The zero-point energy of springs on a strip of three triangles

Each site has a position x and a momentum p = −i∂/∂x. Enclose the lowest eigenvalue E₀ of
  (a) 2H = Σ pᵢ² + 3x₁² + 4x₂² + x₃² + 4x₄² + 3x₅² + 3(x₁ − x₂)² + (x₁ − x₃)² + (x₂ − x₃)² + (x₂ − x₄)² + (x₃ − x₄)² + (x₃ − x₅)² + 3(x₄ − x₅)²
  (b) 2H = Σ pᵢ² + 4x₁² + x₂² + 4x₃² + x₄² + 4x₅² + 4(x₁ − x₂)² + 2(x₁ − x₃)² + 2(x₂ − x₃)² + (x₂ − x₄)² + 2(x₃ − x₄)² + 2(x₃ − x₅)² + 4(x₄ − x₅)²
  (c) 2H = Σ pᵢ² + 3x₁² + x₂² + 2x₃² + 2x₄² + x₅² + 3(x₁ − x₂)² + 4(x₁ − x₃)² + 4(x₂ − x₃)² + 3(x₂ − x₄)² + 3(x₃ − x₄)² + 4(x₃ − x₅)² + (x₄ − x₅)²

Bounds are rounded outwards (lower ones down, upper ones up), and the rounded matrix W has its diagonal lowered where the proof needs it. Percentages come from the rounded numbers as printed.

(a) The potential is xᵀKx/2, with K = [[7, −3, −1, 0, 0], [−3, 9, −1, −1, 0], [−1, −1, 5, −1, −1], [0, −1, −1, 9, −3], [0, 0, −1, −3, 7]]. Dropping the springs gives E₀ ≥ 5/2 + √3 ≥ 4.2320, and a product of Gaussians gives E₀ ≤ ½Σ√Kᵢᵢ = 3 + √5/2 + √7 ≤ 6.7638. The exact answer is ½ tr √K, so let W be a rounded, symmetric √K. With A = ∇ + Wx and R = K − W², 2H = A†·A + ΣWᵢᵢ + xᵀRx. If R is diagonally dominant then R ⪰ 0, and ½ tr W is a lower bound. The energy of the state exp(−xᵀWx/2) exceeds that by ¼ tr(RW⁻¹), which is at most (tr R)/(4w) if W ⪰ w > 0.

Take W = [[2.4, −0.6, −0.2, 0, 0], [−0.6, 2.8, −0.2, −0.2, 0], [−0.2, −0.2, 1.9, −0.2, −0.2], [0, −0.2, −0.2, 2.8, −0.6], [0, 0, −0.2, −0.6, 2.4]].
Then R = [[0.84, 0.08, −0.26, −0.16, −0.04], [0.08, 0.72, −0.22, 0.08, −0.16], [−0.26, −0.22, 1.23, −0.22, −0.26], [−0.16, 0.08, −0.22, 0.72, 0.08], [−0.04, −0.16, −0.26, 0.08, 0.84]], whose diagonal dominates by 0.3, 0.18, 0.27, 0.18, 0.3. So E₀ ≥ 6.15. Gershgorin's discs give w = 1.1, and E₀ ≤ 6.15 + 4.35/(4·1.1) = 3141/440 ≤ 7.1387, which does not improve on the earlier upper bound.

Take W = [[2.56, −0.56, −0.24, −0.04, −0.02], [−0.56, 2.9, −0.24, −0.18, −0.04], [−0.24, −0.24, 2.16, −0.24, −0.24], [−0.04, −0.18, −0.24, 2.9, −0.56], [−0.02, −0.04, −0.24, −0.56, 2.56]].
Then R = [[0.0732, −0.008, −0.016, 0.0488, 0], [−0.008, 0.1848, 0.0272, −0.0584, 0.0488], [−0.016, 0.0272, 0.104, 0.0272, −0.016], [0.0488, −0.0584, 0.0272, 0.1848, −0.008], [0, 0.0488, −0.016, −0.008, 0.0732]], whose diagonal dominates by 0.0004, 0.0424, 0.0176, 0.0424, 0.0004. So E₀ ≥ 6.54. Gershgorin's discs give w = 1.2, and E₀ ≤ 6.54 + 0.62/(4·1.2) = 8003/1200 ≤ 6.6692.

Hence 6.54 ≤ E₀ ≤ 6.6692, a gap of 5.3% of the upper bound on what the springs add (6.6692 − 4.232 = 2.4372). Numerically (uncertified) E₀ ≈ 6.6013, so the upper bound has 53% of the slack.

(b) Now K = [[10, −4, −2, 0, 0], [−4, 8, −2, −1, 0], [−2, −2, 12, −2, −2], [0, −1, −2, 8, −4], [0, 0, −2, −4, 10]]. Without springs, E₀ ≥ 4, and a product of Gaussians gives E₀ ≤ ½Σ√Kᵢᵢ = 2√2 + √3 + √10 ≤ 7.7228.

Keeping only the diagonal and the bonds, take W = [[2.8, −0.7, −0.4, 0, 0], [−0.7, 2.5, −0.4, −0.2, 0], [−0.4, −0.4, 3.2, −0.4, −0.4], [0, −0.2, −0.4, 2.5, −0.7], [0, 0, −0.4, −0.7, 2.8]].
Then R = [[1.51, −0.45, 0.12, −0.3, −0.16], [−0.45, 1.06, −0.08, −0.16, −0.3], [0.12, −0.08, 1.12, −0.08, 0.12], [−0.3, −0.16, −0.08, 1.06, −0.45], [−0.16, −0.3, 0.12, −0.45, 1.51]], whose diagonal dominates by 0.48, 0.07, 0.72, 0.07, 0.48. So E₀ ≥ 6.9. Gershgorin's discs give w = 1.2, and E₀ ≤ 6.9 + 6.26/(4·1.2) = 1969/240 ≤ 8.2042, which does not improve on the earlier upper bound.

Take W = [[2.95, −0.7, −0.35, −0.05, −0.05], [−0.7, 2.6, −0.4, −0.25, −0.05], [−0.35, −0.4, 3.3, −0.4, −0.35], [−0.05, −0.25, −0.4, 2.6, −0.7], [−0.05, −0.05, −0.35, −0.7, 2.95]].
Then R = [[0.68, −0.27, −0.13, −0.0725, 0.1025], [−0.27, 0.525, −0.0025, 0.07, −0.0725], [−0.13, −0.0025, 0.545, −0.0025, −0.13], [−0.0725, 0.07, −0.0025, 0.525, −0.27], [0.1025, −0.0725, −0.13, −0.27, 0.68]], whose diagonal dominates by 0.105, 0.11, 0.28, 0.11, 0.105. So E₀ ≥ 7.2. Gershgorin's discs give w = 1.2, and E₀ ≤ 7.2 + 2.955/(4·1.2) = 2501/320 ≤ 7.8157, which does not improve on the earlier upper bound.

Hence 7.2 ≤ E₀ ≤ 7.7228, a gap of 14% of the upper bound on what the springs add (7.7228 − 4 = 3.7228). Numerically E₀ ≈ 7.4442, so the upper bound has 53% of the slack.

(c) Now K = [[10, −3, −4, 0, 0], [−3, 11, −4, −3, 0], [−4, −4, 17, −3, −4], [0, −3, −3, 9, −1], [0, 0, −4, −1, 6]]. Without springs, E₀ ≥ 1 + √2 + √3/2 ≥ 3.2802, and a product of Gaussians gives E₀ ≤ ½Σ√Kᵢᵢ = 3/2 + √6/2 + √10/2 + √11/2 + √17/2 ≤ 8.0258.

Keeping only the diagonal and the bonds, take W = [[2.7, −0.6, −0.6, 0, 0], [−0.6, 2.9, −0.7, −0.6, 0], [−0.6, −0.7, 3.7, −0.5, −0.7], [0, −0.6, −0.5, 2.6, −0.3], [0, 0, −0.7, −0.3, 2]].
Then R = [[1.99, −0.06, −0.58, −0.66, −0.42], [−0.06, 1.38, −0.04, −0.05, −0.67], [−0.58, −0.04, 1.72, −0.48, −0.16], [−0.66, −0.05, −0.48, 1.54, 0.03], [−0.42, −0.67, −0.16, 0.03, 1.42]], whose diagonal dominates by 0.27, 0.56, 0.46, 0.32, 0.14. So E₀ ≥ 6.95. Gershgorin's discs give w = 1, and E₀ ≤ 6.95 + 8.05/(4·1) = 8.9625, which does not improve on the earlier upper bound.

Take W = [[2.95, −0.55, −0.65, −0.1, −0.1], [−0.55, 3, −0.65, −0.6, −0.15], [−0.65, −0.65, 3.85, −0.55, −0.7], [−0.1, −0.6, −0.55, 2.8, −0.3], [−0.1, −0.15, −0.7, −0.3, 2.25]].
Then R = [[0.5525, −0.225, −0.0625, −0.1425, −0.0475], [−0.225, 0.8925, −0.34, 0.0225, 0.0975], [−0.0625, −0.34, 0.54, −0.0075, −0.0575], [−0.1425, 0.0225, −0.0075, 0.3975, 0.03], [−0.0475, 0.0975, −0.0575, 0.03, 0.325]], whose diagonal dominates by 0.075, 0.2075, 0.0725, 0.195, 0.0925. So E₀ ≥ 7.425. Gershgorin's discs give w = 1, and E₀ ≤ 7.425 + 2.7075/(4·1) ≤ 8.1019, which does not improve on the earlier upper bound.

Hence 7.425 ≤ E₀ ≤ 8.0258, a gap of 13% of the upper bound on what the springs add (8.0258 − 3.2802 = 4.7456). Numerically E₀ ≈ 7.6530, so the upper bound has 62% of the slack.